Closed walks for free fermions on a square antiprism

Each site has one fermion mode, and the number of particles is free. Enclose the lowest eigenvalue E₀ of
  (a) H = (−c₁†c₂ − c₁†c₃ − c₁†c₇ − c₁†c₈ − c₂†c₃ − c₂†c₄ − c₂†c₈ − c₃†c₄ − c₃†c₅ − c₄†c₅ − c₄†c₆ − c₅†c₆ − c₅†c₇ − c₆†c₇ − c₆†c₈ − c₇†c₈ + h.c.)
  (b) H = (−c₁†c₂ − c₁†c₃ − c₁†c₇ − c₁†c₈ − c₂†c₃ − c₂†c₄ − c₂†c₈ − c₃†c₄ − c₃†c₅ − c₄†c₅ − c₄†c₆ − c₅†c₆ − c₅†c₇ − c₆†c₇ − c₆†c₈ − c₇†c₈ + h.c.) + c₁†c₁ + c₂†c₂ + c₃†c₃ + c₄†c₄ + c₅†c₅ + c₆†c₆ + c₇†c₇ + c₈†c₈
  (c) H = (−c₁†c₂ − c₁†c₃ − c₁†c₇ − c₁†c₈ − c₂†c₃ − c₂†c₄ − c₂†c₈ − c₃†c₄ − c₃†c₅ − c₄†c₅ − c₄†c₆ − c₅†c₆ − c₅†c₇ − c₆†c₇ − c₆†c₈ − c₇†c₈ + h.c.) + 2c₁†c₁ + 2c₂†c₂ + 2c₃†c₃ + 2c₄†c₄ + 2c₅†c₅ + 2c₆†c₆ + 2c₇†c₇ + 2c₈†c₈
  (d) H = (−c₁†c₂ − c₁†c₃ − c₁†c₇ − c₁†c₈ − c₂†c₃ − c₂†c₄ − c₂†c₈ − c₃†c₄ − c₃†c₅ − c₄†c₅ − c₄†c₆ − c₅†c₆ − c₅†c₇ − c₆†c₇ − c₆†c₈ − c₇†c₈ + h.c.) − c₁†c₁ − c₂†c₂ − c₃†c₃ − c₄†c₄ − c₅†c₅ − c₆†c₆ − c₇†c₇ − c₈†c₈

Bounds, including intermediate ones, are rounded outwards (lower ones down, upper ones up). Percentages come from the rounded numbers as printed.

(a) Let T be the one-particle matrix. Filling its negative levels gives E₀ = (tr T − S)/2, with S = tr |T|. S is bounded through the traces of powers of T, which are sums over closed walks. Here tr T = 0. Applied to each site's unit vector, T, T² and T³ give
  site 1 (and 2, 3, 4, 5, 6, 7, 8, in another order): (0, −1, −1, 0, 0, 0, −1, −1), (4, 2, 1, 2, 2, 2, 1, 2), (−6, −9, −10, −7, −6, −7, −10, −9)
Their squared norms add up to tr T² = 8·4 = 32, tr T⁴ = 8·38 = 304 and tr T⁶ = 8·532 = 4256. By Hölder's inequality, √((tr T²)³/tr T⁴) ≤ S ≤ √(n tr T²) for n sites. That is √(32³/304) ≤ S ≤ √(8·32), or 10.3821 ≤ S ≤ 16.

By the rows' sums of absolute values, every level has a size x between 0 and 4. Sum over the levels a polynomial that is nonnegative there, and whose only odd power is x:
  (2x − 3)²(4 − x)(x + 7) = −4x⁴ + 139x² − 363x + 252, so S ≤ (−4·304 + 139·32 + 252·8)/363 = 5248/363 ≤ 14.4574
  (2x² − 11x + 12)²(4x² + 44x + 145) = 16x⁶ − 680x⁴ + 13465x² − 31944x + 20880, so S ≤ (16·4256 − 680·304 + 13465·32 + 20880·8)/31944 ≤ 14.3782
  x(x − 2)²(4 − x)(x² + 8x + 18) = −x⁶ + 26x⁴ − 232x² + 288x, so S ≥ (4256 − 26·304 + 232·32)/288 = 118/9 ≥ 13.1111
Finally, E₀ = −S/2.

Hence −7.1891 ≤ E₀ ≤ −6.5555, a gap of 9.7% of the upper bound's depth below the spectrum's mean (at 0). Numerically (uncertified) E₀ ≈ −6.8284, so the lower bound has 57% of the slack.

(b) Here tr T = 8. Applied to each site's unit vector, T, T² and T³ give
  site 1 (and 2, 3, 4, 5, 6, 7, 8): (1, −1, −1, 0, 0, 0, −1, −1), (5, 0, −1, 2, 2, 2, −1, 0), (7, −6, −10, −1, 0, −1, −10, −6)
So tr T² = 8·5 = 40, tr T⁴ = 8·39 = 312 and tr T⁶ = 8·323 = 2584. By Hölder's inequality, √(40³/312) ≤ S ≤ √(8·40), or 14.3222 ≤ S ≤ 17.8886.

Now x ≤ 5:
  (x − 2)²(5 − x)(x + 9) = −x⁴ + 57x² − 196x + 180, so S ≤ (−312 + 57·40 + 180·8)/196 = 852/49 ≤ 17.3878
  (x² − 4x + 3)²(x² + 8x + 19) = x⁶ − 23x⁴ + 235x² − 384x + 171, so S ≤ (2584 − 23·312 + 235·40 + 171·8)/384 = 193/12 ≤ 16.0834
  x(x − 3)²(5 − x)(11x² + 121x + 384) = −11x⁶ + 518x⁴ − 9531x² + 17280x, so S ≥ (11·2584 − 518·312 + 9531·40)/17280 ≥ 14.3546
Finally, E₀ = (8 − S)/2.

Hence −4.0417 ≤ E₀ ≤ −3.1773, a gap of 12% of the upper bound's depth below the spectrum's mean (at 4). Numerically E₀ ≈ −3.8284, so the upper bound has 75% of the slack.

(c) Here tr T = 16. Applied to each site's unit vector, T, T² and T³ give
  site 1 (and 2, 3, 4, 5, 6, 7, 8): (2, −1, −1, 0, 0, 0, −1, −1), (8, −2, −3, 2, 2, 2, −3, −2), (26, −9, −16, 5, 6, 5, −16, −9)
So tr T² = 8·8 = 64, tr T⁴ = 8·102 = 816 and tr T⁶ = 8·1436 = 11488. By Hölder's inequality, √(64³/816) ≤ S ≤ √(8·64), or 17.9235 ≤ S ≤ 22.6275.

Now x ≤ 6:
  (2x − 5)²(6 − x)(x + 11) = −4x⁴ + 339x² − 1445x + 1650, so S ≤ (−4·816 + 339·64 + 1650·8)/1445 ≤ 21.8907
  (x² − 5x + 5)²(x² + 10x + 30) = x⁶ − 35x⁴ + 575x² − 1250x + 750, so S ≤ (11488 − 35·816 + 575·64 + 750·8)/1250 = 20.5824
Finally, E₀ = (16 − S)/2.

Hence −2.2912 ≤ E₀ ≤ −0.9617, a gap of 15% of the upper bound's depth below the spectrum's mean (at 8). Numerically E₀ ≈ −2.0000, so the upper bound has 78% of the slack.

(d) Here tr T = −8. Applied to each site's unit vector, T, T² and T³ give
  site 1 (and 2, 3, 4, 5, 6, 7, 8): (−1, −1, −1, 0, 0, 0, −1, −1), (5, 4, 3, 2, 2, 2, 3, 4), (−19, −18, −16, −13, −12, −13, −16, −18)
So tr T² = 8·5 = 40, tr T⁴ = 8·87 = 696 and tr T⁶ = 8·2003 = 16024. By Hölder's inequality, √(40³/696) ≤ S ≤ √(8·40), or 9.5892 ≤ S ≤ 17.8886.

Now x ≤ 5:
  (2x − 3)²(5 − x)(x + 8) = −4x⁴ + 187x² − 507x + 360, so S ≤ (−4·696 + 187·40 + 360·8)/507 = 7576/507 ≤ 14.9429
  (x² − 6x + 6)²(x² + 12x + 42) = x⁶ − 54x⁴ + 1188x² − 2592x + 1512, so S ≤ (16024 − 54·696 + 1188·40 + 1512·8)/2592 = 4757/324 ≤ 14.6821
  x(x − 2)²(5 − x)(9x² + 81x + 196) = −9x⁶ + 317x⁴ − 3084x² + 3920x, so S ≥ (9·16024 − 317·696 + 3084·40)/3920 = 2934/245 ≥ 11.9755
Finally, E₀ = (−8 − S)/2.

Hence −11.3411 ≤ E₀ ≤ −9.9877, a gap of 23% of the upper bound's depth below the spectrum's mean (at −4). Numerically E₀ ≈ −10.8284, so the upper bound has 62% of the slack.